Gap at charge neutrality of a Dirac cone in an oblique superlattice with plane group p2

In the infinite plane, H = σ·p + U + mσz with p = −i∇ and

U = 0
m = 0.1 + 0.2 C₁ − 0.2 C₂
C₁ = cos x
C₂ = cos(x − y)

The coordinates are the phases of the reciprocal basis vectors b₁ and b₂, the second anticlockwise of the first, and energies are in units of ħ|b₁| times the cone's velocity. Reciprocal vectors G = (h, j) have integer entries, and |G|² = h² + 0.5hj + 1.5j². Number the bands in order as …, −1, 1, …, continuing from the bare cones. Bound Δ = min E₁(k) − max E₋₁(k). Γ is the point k = 0.

Bounds, including those on ‖W‖ and |k| below, are rounded outwards (lower ones down, upper ones up). Percentages and bounds on Δ come from the printed numbers.

Term-by-term estimates bound the two entries of W = U + mσz: −0.3 ≤ 0.1 + 0.2 C₁ − 0.2 C₂ ≤ 0.5 and −0.5 ≤ −0.1 − 0.2 C₁ + 0.2 C₂ ≤ 0.3. So ‖W‖ ≤ 0.5.

H has no lowest level, so a truncated matrix A gives no bound by itself. In the window |E| < 0.72, and for |k| ≤ 0.723, an omitted wave keeps a margin d = |G| − 0.723 − 0.5 − 0.72. If every d is positive, the omitted block of H − E has an inverse between ±1/d, even while W is being switched on. So by the Schur complement, with N states kept, bands −1 and 1 lie between levels N/2 and N/2 + 1 of A − R and the same levels of A + R, where R = Σ W|p⟩⟨p|W/d over the omitted states. A bound counts only if it falls inside the window. Where a coarse search puts the edges:

states | least d | E₋₁ at (0, 0), in A | certified | E₁ at (0, 0), in A | certified
18 | (√4 − 0.723) − 1.22 ≈ 0.06 | −0.0942 | [−0.101, −0.087] | 0.0942 | [0.087, 0.101]
46 | (√9 − 0.723) − 1.22 ≈ 1.06 | −0.09436 | [−0.09437, −0.09435] | 0.09436 | [0.09435, 0.09437]

In A, E₋₁ is too high with 18 states, and E₁ is too low with 18 states. The lattice's symmetries, with the spin turned to match, leave 1/2 of the zone, a polygon with corners (3/23, −12/23), (−3/23, 12/23), (14/23, −10/23), (9/23, 10/23) and (9/23, −13/23).

k | bare cones | E₋₁ | E₁
(0, 0) | 0, 0 | [−0.095, −0.094] | [0.094, 0.095]
(1/2, 0) | −0.50, 0.50 | [−0.414, −0.413] | [0.413, 0.414]
(0, 1/2) | −0.61, 0.61 | [−0.605, −0.604] | [0.604, 0.605]
(1/2, −1/2) | −0.71, 0.71 | [−0.613, −0.611] | [0.611, 0.613]
(3/23, −12/23) | −0.63, 0.63 | [−0.609, −0.608] | [0.608, 0.609]
(14/23, −10/23) | −0.72, 0.72 | [−0.620, −0.619] | [0.619, 0.620]

A is affine in k. On a triangle, the top Ritz value of A + R in the centre's states up to band −1 is convex, and so greatest at a corner. Six triangles give E₋₁ ≤ −0.038:

corners | top Ritz value there
(−3/46, 6/23), (−3/23, 12/23), (9/46, 5/23) | −0.315, −0.595, −0.314
(0, 0), (−3/46, 6/23), (9/46, 5/23) | −0.038, −0.296, −0.339
(3/23, −12/23), (0, 0), (9/23, 10/23) | −0.144, −0.046, −0.310
(3/23, −12/23), (14/23, −10/23), (9/23, −13/23) | −0.566, −0.572, −0.618
(3/23, −12/23), (14/23, −10/23), (9/23, 10/23) | −0.329, −0.581, −0.091
(9/46, 5/23), (−3/23, 12/23), (9/23, 10/23) | −0.350, −0.546, −0.586

For E₁, add to A − R a large multiple of the projector on the centre's states up to band −1. By its rank, the least eigenvalue is still at most the level that bounds E₁. That is concave, and so least at a corner. Six triangles give E₁ ≥ 0.038:

corners | least eigenvalue there
(−3/46, 6/23), (−3/23, 12/23), (9/46, 5/23) | 0.314, 0.595, 0.314
(0, 0), (−3/46, 6/23), (9/46, 5/23) | 0.038, 0.296, 0.339
(3/23, −12/23), (0, 0), (9/23, 10/23) | 0.138, 0.046, 0.305
(3/23, −12/23), (14/23, −10/23), (9/23, −13/23) | 0.565, 0.571, 0.618
(3/23, −12/23), (14/23, −10/23), (9/23, 10/23) | 0.325, 0.580, 0.083
(9/46, 5/23), (−3/23, 12/23), (9/23, 10/23) | 0.350, 0.545, 0.585

Conversely, E₋₁ ≥ −0.094369 at Γ and E₁ ≤ 0.094369 there too, so Δ ≤ 0.188738. The slack is the distance to that, as a share of its size. Now bisect the worst cell repeatedly, each half keeping its parent's bound if that is better.

triangles | max E₋₁ ≤ | min E₁ ≥ | Δ ≥ | slack | time
6 + 6 | −0.038 | 0.038 | 0.076 | 60% | 66 ms
24 + 24 | −0.080 | 0.079 | 0.159 | 16% | 0.3 s
100 + 100 | −0.094359 | 0.094359 | 0.188718 | 0.011% | 1.4 s

So 0.188718 ≤ Δ ≤ 0.188738. Discarding the cells whose bounds rule them out puts the maximum within 0.0029 of Γ and the minimum within 0.0029 of Γ, up to symmetry.